Barta's bound for the XY model on a 17-site fragment of the honeycomb lattice

For 17 spins 1/2, H = Σ (SᵢˣSⱼˣ + SᵢʸSⱼʸ) over 19 bonds: 1–2, 2–5, 3–4, 3–6, 4–7, 5–6, 5–8, 6–9, 7–10, 8–11, 9–10, 9–12, 10–13, 11–12, 11–15, 12–16, 13–17, 14–15, 16–17. Bound the lowest energy E with total Sᶻ = 1/2, and the step from E to the lowest energy with Sᶻ = 3/2.

Bounds are rounded outwards (lower ones down, upper ones up) unless marked “about”, and the stars' minima are rounded down. Errors and the step's range come from the printed bounds.

Rotating the sublattice {2,4,6,8,10,12,15,17} by π about z (Marshall) makes every exchange element −1/2, so E ≥ min Hψ/ψ for any ψ > 0 on the 24,310 configurations with 8 spins down. If a counts antiparallel bonds, ψ = 1 has Hψ/ψ = −0.5a. As a is at most 19 and averages 19×2×8×9/(17×16) = 171/17, −9.5 ≤ E ≤ −5.029.

Take ψ = tᵃ with t = 1.19. Exchanging an antiparallel bond's spins adds −½t^(the change in a) to the diagonal energy. The worst configuration at each a:
a | configurations | down spins of the worst | Hψ/ψ
19 | 1 | {2,4,6,8,10,12,15,17} | −½(2t⁻¹ + 4t⁻² + 8t⁻³ + 5t⁻⁴) ≥ −5.874
18 | 4 | {2,4,6,8,10,12,14,17} | −½(t + 2t⁻¹ + 5t⁻² + 6t⁻³ + 4t⁻⁴) ≥ −5.979
17 | 18 | {2,3,7,8,9,13,15,16} | −½(8t⁻¹ + 6t⁻² + 2t⁻³ + t⁻⁴) ≥ −6.323
16 | 89 | {2,4,6,8,9,13,15,16} | −½(3 + 7t⁻¹ + 4t⁻² + 2t⁻³) ≥ −6.447
15 | 298 | {1,4,6,8,9,13,15,16} | −½(t + 4 + 7t⁻¹ + 3t⁻²) ≥ −6.596
14 | 812 | {2,4,8,9,10,12,14,17} | −½(t⁴ + t + 2 + 7t⁻¹ + 3t⁻²) ≥ −6.599
13 | 1821 | {2,3,5,7,10,12,15,16} | −½(t² + 3t + 5 + 3t⁻¹ + t⁻²) ≥ −6.607
12 | 3075 | {2,3,5,7,10,12,14,16} | −½(2t² + 4t + 4 + t⁻¹ + t⁻²) ≥ −6.570
11 | 4047 | {2,4,5,9,10,12,14,16} | −½(t⁴ + 2t² + 4t + 2 + t⁻¹ + t⁻²) ≥ −6.573
10 | 4443 | {2,3,9…13,15} | −½(3t³ + 2t² + 2t + 1 + 2t⁻¹) ≥ −6.475
9 | 3928 | {1,3,8…13} | −½(4t³ + 2t² + t + 1 + t⁻¹) ≥ −6.302
8 | 2974 | {1,3,4,8,11,13,15,17} | −½(t⁴ + 3t³ + 2t² + 2t) ≥ −6.137
7 | 1770 | {1,3,6,9,10,13,14,15} | −½(2t⁴ + 2t³ + 2t² + t) ≥ −5.702
6 | 736 | {1,2,4,7,9,10,12,16} | −½(2t⁴ + 2t³ + 2t²) ≥ −5.107
5 | 231 | {3,4,6,9,11,12,14,15} | −½(2t⁴ + 2t³ + t²) ≥ −4.399
4 | 57 | {3,4,6,7,9,10,14,15} | −½(2t⁴ + 2t³) ≥ −3.691
3 | 6 | {3,4,6,7,9,10,13,17} | −½(2t⁴ + t²) ≥ −2.714
So E ≥ −6.607. Raising t worsens the row a = 13, and lowering it a = 14. Numerically, those values of a hold 22% and 17% of the true state's weight.

For comparison, a star of d bonds with Sᶻ = m has its lowest level at −Δ/4 − ½√((d+1)²/4 + (Δ² − 1)m²) if |m| ≤ (d − 1)/2, where Δ = 0 is the zz coupling. Its polarized states, at Δd/4, lie higher. H is the sum of the stars of 2 and 3 bonds around {2,4,6,8,10,12,15,17}, with the minima −½√(1.5² − 1×0.5²) and −4/4, so E ≥ −5×0.708 − 3×1 = −6.54.

The eigenvector certifies −5.84309 ≤ E ≤ −5.84308. Barta's and Rayleigh's bounds, each optimized, with parameters counted after symmetry and errors relative to that upper end:
  tᵃ (1 parameter): −6.605 (13%) and −5.608 (4.0%)
  a factor per bond and site (19 parameters, 0.2 s): −6.444 (10%) and −5.716 (2.2%)
  + pairs at distance 2 (34 parameters, 0.6 s): −6.160 (5.4%) and −5.808 (0.60%)
  + all pairs (72 parameters, 3 s): −5.974 (2.2%) and −5.8384 (0.080%)
Rayleigh's best t is about 1.276, and at its unrounded value Barta's bound is about −7.4.

With 7 spins down, such functions give [−5.774, −5.6373]. So by them alone the step lies between −5.774 + 5.8384 = 0.0644 and −5.6373 + 5.974 = 0.3367. That sector's eigenvector certifies [−5.64184, −5.64183], and the two eigenvectors narrow the difference to [0.20124, 0.20126].